Delsarte–Yudin and Cohn–Woo three-point bounds for 54 particles on the sphere S¹⁵ with the Gaussian core exp(−2.5r²)

N = 54 classical particles lie on the unit sphere in ℝ¹⁶, and r is the chord between two. The energy E sums exp(−2.5r²) over all 1431 pairs, and E₀ is its minimum.

Bounds are rounded outwards (lower ones down, upper ones up). The percentages that pairs and triples leave or close come from the printed bounds.

With t = x·y = 1 − r²/2, a pair has f(t) = exp(5t − 5). The zonal polynomials of S¹⁵ are P₁ = t, P₂ = (16t² − 1)/15, P₃ = (6t³ − t)/5, P₄ = (120t⁴ − 36t² + 1)/85, … By the addition theorem, each structure factor S_k = 1 + (1/27) Σ_pairs P_k(t) is a sum of squares. For h = Σ c_k P_k,
E = 1458 c₀ − 27 h(1) + Σ_pairs (f − h) + 27 Σ_(k≥1) c_k S_k,
so E₀ ≥ 1458 c₀ − 27 h(1) if h ≤ f and c₁, c₂, … ≥ 0.

Where should h touch f? The uniform moments are ⟨t^j⟩ = 0, 1/16, 0, 1/96, … If S₁ to S_m vanished, a particle's 53 partners would have Σ t^j = 54⟨t^j⟩ − 1 = −1, 19/8, −1, −7/16, … up to j = m. Rule m, the Gauss or Radau quadrature for these sums, puts w partners at each root t of a polynomial. As f's derivatives are nonnegative, its Hermite interpolant there is an h ≤ f. Each has c_k ≥ 0, and proves E₀ ≥ 27 Σ w f. The last column is the rule's own 1 + Σ w P_(m+1)(t), which no real configuration can make negative. All entries are calculated from the unrounded t and w.
m | polynomial | t (w) | f(t) | lower bound | S_(m+1)
1 | 53t + 1 | −0.019 (53) | 0.006131 | 8.77 | −2.5
2 | (t + 1)(416t − 11) | −1 (2.34), 0.026 (50.66) | 4.540×10⁻⁵, 0.007690 | 10.52 | −1.6
3 | 296t² + 120t − 11 | −0.482 (9.08), 0.077 (43.92) | 0.0006039, 0.009904 | 11.891 | 1.3
At m = 4, the rule has a root outside (−1, 1). Rule 3 has S₅ = 1.3, S₆ = 0.85, S₇ = 0.93, S₈ = 1.0, S₉ = 1.0, and nothing negative up to k = 16, so by duality those degrees add nothing.

For an explicit h of degree 3, round the nodes to −0.5, −0.5, 0.1, 0.1 (doubled where h is tangent). Calculated unrounded and shown to 6 decimals, f's divided differences are
order 0: 0.000553, 0.000553, 0.011109, 0.011109
order 1: 0.002765, 0.017593, 0.055545
order 2: 0.024713, 0.063253
order 3: 0.064233
h = 0.000553 + 0.002765(t + 0.5) + 0.024713(t + 0.5)² + 0.064233(t + 0.5)²(t − 0.1)
= 0.006508 + 0.037113t + 0.082523t² + 0.064233t³
= 0.011666 + 0.047819 P₁ + 0.077365 P₂ + 0.053528 P₃.
Here f − h = (t + 0.5)²(t − 0.1)² f⁽⁴⁾(ξ)/24 ≥ 0, h(1) = 0.190378 and E₀ ≥ 11.86.

Could real particles follow rule 3? Call its shells A, B. The polynomials ℓ_a = Σ ℓ_ak P_k that are 1 on shell a and 0 on the others are 0.1377 − 1.7874 P₁, 0.8623 + 1.7874 P₁. Sums of their products would be uniform averages, so a pair in shell c, at t, would carry 54 Σ ℓ_ak ℓ_bk P_k(t)/n_k − ℓ_a(1)δ_bc − ℓ_b(1)δ_ac triangles with the other sides a and b, where n_k = 1, 16 counts harmonics. The table uses the unrounded t and ℓ.
ab on c | Gram determinant | count
AA on A | 0.077 | −0.879
AB on A | 0.564 | 8.964
BB on A | 0.75 | 34.952
AA on B | 0.564 | 1.854
AB on B | 0.75 | 7.23
BB on B | 0.983 | 35.685
The count is negative for AA on A. About one particle, each of its B partners would see others at azimuthal cosines −0.491 (×7.23), 0.072 (×35.685), so (from the unrounded values) their structure factors on S¹⁴ would start 0, 0, 0.19, 1.31, 1.28, 0.85.

For three distinct particles x, y, z let u = x·y, v = x·z, p = y·z − uv and q = (1 − u²)(1 − v²). The zonal polynomials of the azimuths about x become Q₀ = 1, Q₁ = p, Q₂ = (15p² − q)/14, Q₃ = (17p³ − 3pq)/14, Q₄ = (323p⁴ − 102p²q + 3q²)/224, Q₅ = (399p⁵ − 190p³q + 15pq²)/224, … Averaged over triples, M_k[i, j] = 52⟨u^i v^j Q_k⟩ + ⟨u^(i+j) (1 − u²)^k⟩ is positive semidefinite, by the same addition theorem, and the Gram determinant requires q ≥ p². A semidefinite program adds this up to total degree D, and interval arithmetic verifies its bound.
D | moments | nearest shells t (w) with w > 0.06, uncertified | lower bound | seconds
6 | 22 | −0.48 (9), 0.01 (6), 0.09 (38) | 11.926 | 0.1
8 | 40 | −0.57 (3.7), −0.37 (6.4), 0.08 (42.8), 0.55 (0.1) | 12.066 | 0.5
10 | 66 | −0.66 (1.3), −0.48 (5.6), −0.07 (14.3), 0.11 (31.7), 0.44 (0.1) | 12.169 | 0.3
12 | 101 | −0.52 (6.9), −0.29 (0.9), 0.01 (27), 0.15 (18.1) | 12.186 | 1.9
14 | 146 | −0.51 (7.4), −0.0007 (26.2), 0.15 (19.3) | 12.187 | 2.9
16 | 203 | −0.51 (7.5), 0 (26.4), 0.15 (19.1) | no gain | 21

The best of 1000 numerical descents has, numerically, 6 kinds of site (32 + 6 + 6 + 4 + 4 + 2), with t from −0.764 to 0.264. Its verified energy gives 12.187 ≤ E₀ ≤ 12.303. Random positions average 20.421, so the correlation energy (the amount that the upper bound saves) is 8.118. Pairs alone leave 5.1% of the correlation energy. Triples close 8.5% of that at D = 6, 42.5% at D = 8, 67.5% at D = 10, 71.6% at D = 12, 71.8% at D = 14 and 71.8% at D = 16, leaving 1.4%.

At D = 10 the gain over pairs (uncertified) falls to 56% without M₀, 24% without M₁ and 74% without M₂. It stays above 95% without any one of q ≥ p², M₃, M₄ and M₅. At D = 16, S₁ to S₅ are 0, 0.0042, 0.052, 1.4, 1.2 in the relaxed optimum (where 0 means under 10⁻⁴) and 8.1×10⁻⁶, 0.030, 0.030, 1.5, 1.1 in the trial. On the trial, the certificate's slack comes from M₂ (44%), penalized triangles (37%), M₁ (10%) and smaller terms (9%).